Casimir inequalities for the spin-1 Heisenberg comb

Each cell n ∈ ℤ has spins aₙ and bₙ of length 1 (ħ = 1), and

H = Σₙ [2 aₙ·aₙ₊₁ − 3 aₙ·bₙ].

Bound the ground-state energy per cell, e, in exact rationals by adding angular momenta.

Bounds and percentage ranges are rounded outwards (lower ends down, upper ends up). The gap and percentages come from the printed bounds.

Averaged over n, let x = ⟨aₙ·aₙ₊₁⟩ and y = ⟨aₙ·bₙ⟩, so that e = 2x − 3y. A block here is two groups of spins, with one coupling inside each and one between them. The pairs in a group of total length A add up to [A(A + 1) − Σs(s + 1)]/2, and groups of lengths A ≥ B have a scalar product in [−B(A + 1), AB]. A block's lowest level is a linear inequality on the means, and a linear program combines these.

Single bonds give x ≥ −2 and y ≤ 1, so e ≥ −4 − 3 = −7.

Blocks of three spins:
- a₂·(a₁ + a₃) ≥ −1×(2 + 1), so x ≥ −3/2 (the last optimum had −2).
Then e = 2x − 3y ≥ −3 − 3 = −6. An optimal point is x = −3/2, y = 1. Such blocks of four, five or six gain nothing in x and y alone.

All two-group blocks of up to six among seven consecutive spins (ordered a₁, b₁, a₂, …), with 10 unknowns, stay at −6.

From above, take products of blocks in which two groups at full length are coupled to their least total spin. The projection theorem gives the moments, and a bond between blocks has their product. Periods of 1, 2, 3 and 4 cells were searched.
- Single spins, repeated every two cells: point a₁, b₁ up and a₂, b₂ down. Then x = −1 and y = 1, so e ≤ −5.
- Pairs: nothing lower was found.
- Up to five spins: nothing lower was found.

Numerically, locally translation-invariant density matrices on 7 spins certify e ≥ −5.582 (0.7 s for the best cluster tried), and a matrix-product state of bond dimension 32 certifies e ≤ −5.479 (1 s). The gap between the rational bounds −6 and −5 is 1.00, about 18% of |e| ≈ 5.479. By the numerical bounds, the rational lower bound's own error is 41 to 53% of that gap.

The matrix-product state has x = −1.275 and y = 0.976 (uncertified). Its excess over −6 is the sum of each inequality's slack times its multiplier:

inequality | slack | multiplier | product
x ≥ −3/2 | 0.225 | 2 | 0.450
y ≤ 1 | 0.024 | 3 | 0.072

These products, from the rounded means, add up to 0.522.